Sums of squares for a spin-½ chain with XYY, YYX, XZ, ZX and YY terms

Each site n ∈ ℤ has a spin ½, with Pauli matrices Xₙ, Yₙ, Zₙ, and

H = Σₙ [−XₙYₙ₊₁Yₙ₊₂ − YₙYₙ₊₁Xₙ₊₂ − XₙZₙ₊₁ − ZₙXₙ₊₁ + 0.5 YₙYₙ₊₁].

Bound the ground-state energy per site, e, by writing H as a constant plus squares.

Bounds are rounded outwards (lower ones down, upper ones up). Gaps come from the printed numbers.

Term by term, e ≥ −4.5. Anticommuting terms do better, with a term shared among its translates where that helps: (−0.5X₁Y₂Y₃ − X₁Z₂ − 0.5X₂Y₃Y₄)² = 1.5 and (−Y₁Y₂X₃ − Z₂X₃ + 0.5Y₃Y₄)² = 2.25, so e ≥ −√1.5 − 1.5 ≥ −2.725.

A square A†A has a nonnegative mean, and a Pauli string's lies in [−1, 1]. Write ≃ for equality once summed over translates.
A = 12Z₂ − 5X₃ − 3iX₂Y₃ − 2Z₂X₃ + 7iY₁X₂X₃ + 4iX₂Y₃X₄ − 6Z₂Z₃X₄ has A†A = 283 + 20Z₂ − 48X₃ − 24X₄ + 28Y₁Y₂ − 30X₂Z₃ + 72Y₂Y₃ − 120Z₂X₃ − 144Z₃X₄ − 168Y₁Y₂X₃ + 40X₂Z₃X₄ − 96Y₂Y₃X₄ ≃ 283 − 72X₁ + 20Z₁ − 30X₁Z₂ + 100Y₁Y₂ − 264Z₁X₂ + 40X₁Z₂X₃ − 264Y₁Y₂X₃.
B = X₃ − iY₄ + 2iX₂Y₃ + X₃X₄ − X₁Y₂Y₃ + iX₂Y₃X₄ has B†B = 9 + 6X₄ − 4X₁Z₂ − 6X₂Z₃ + 2X₃Z₄ − 4X₂Y₃Y₄ − 6X₂Z₃X₄ − 2X₁Z₂X₄ ≃ 9 + 6X₁ − 8X₁Z₂ − 4X₁Y₂Y₃ − 6X₁Z₂X₃ − 2X₁Z₂X₄.
C = 6 − 2Z₂ + 3X₃ − 4iY₄ + 7iX₂Y₃ − 7X₁Y₂Y₃ − iX₂Y₃X₄ − 4X₂Y₃Y₄ has C†C = 180 − 24Z₂ + 36X₃ − 14X₄ + 8Z₄ − 98X₁Z₂ − 42X₂Z₃ + 28Y₂Y₃ − 12Z₂X₃ − 84X₁Y₂Y₃ − 104X₂Y₃Y₄ + 6X₂Z₃X₄ − 4Y₂Y₃X₄ + 14X₁Z₂X₄ ≃ 180 + 22X₁ − 16Z₁ − 140X₁Z₂ + 28Y₁Y₂ − 12Z₁X₂ − 188X₁Y₂Y₃ + 6X₁Z₂X₃ − 4Y₁Y₂X₃ + 14X₁Z₂X₄.
The summand of H is then ≃ 0.00357 A†A + 0.0285 B†B + 0.00471 C†C − 2.11461 − 0.01758 X₁ + 0.00396 Z₁ − 0.0055 X₁Z₂ + 0.01112 Y₁Y₂ − 0.001 Z₁X₂ − 0.00052 X₁Y₂Y₃ − 0.00006 X₁Z₂X₃ − 0.03868 Y₁Y₂X₃ − 0.00894 X₁Z₂X₄, so e ≥ −2.20197, after subtracting the sizes of the leftover strings.

Matrix-product states of bond dimension χ give e ≤ −1.807 (χ = 2), −1.850 (χ = 4) and −1.852 (χ = 8 to 32). From its unrounded means, the best has ⟨A†A⟩ = 33, ⟨B†B⟩ = 1.0 and ⟨C†C⟩ = 30. With their weights these contribute 0.118 + 0.029 + 0.141 = 0.288 to its excess of about 0.350 over −2.20197, and the leftover strings the rest. The best product state found has −1.306, which puts the correlation energy at about 0.546. Gaps to −1.852 below are fractions of that.

A semidefinite program finds the best squares built from all strings, of limited length, in a window of sites, with leftover terms of H bounded by their size:

most factors | most sites spanned | window | strings | e ≥ | gap | time
1 | 1 | 4 | 13 | −4.5 | 485% | 0.01 s
1 | 1 | 12 | 37 | −4.5 | 485% | 0.02 s
2 | 2 | 4 | 40 | −2.088 | 43% | 0.02 s
2 | 2 | 10 | 112 | −2.024 | 32% | 0.3 s
2 | 3 | 6 | 100 | −1.927 | 14% | 0.2 s
3 | 3 | 4 | 112 | −1.982 | 24% | 0.1 s
3 | 3 | 6 | 208 | −1.895 | 7.9% | 2 s
2 | 3 | 10 | 184 | −1.905 | 9.7% | 2 s

So −1.895 ≤ e ≤ −1.852. The lower bound comes from the row (3, 3, 6), by a separate certificate that is not printed. The row (2, 3, 6) falls from −1.927 to −1.966 when the squares may not use Yₙ anywhere, −1.947 without YₙXₙ₊₁, −1.947 without XₙYₙ₊₁, −1.946 without Xₙ, −1.942 without XₙXₙ₊₂, −1.935 without YₙZₙ₊₁, −1.934 without ZₙXₙ₊₁ and −1.934 without XₙZₙ₊₁. Other strings, which it uses no more than these, were not tested.

uncertified mean | best row's optimum | trial state
XₙYₙ₊₁Yₙ₊₂ | 0.489 | 0.451
YₙYₙ₊₁Xₙ₊₂ | 0.489 | 0.451
XₙZₙ₊₁ | 0.522 | 0.556
ZₙXₙ₊₁ | 0.522 | 0.556
YₙYₙ₊₁ | 0.251 | 0.323
Xₙ | 0.337 | 0.464
Zₙ | 0.174 | 0.292
XₙZₙ₊₁Xₙ₊₂ | 0.611 | 0.697
XₙZₙ₊₁Xₙ₊₃ | 0.103 | 0.160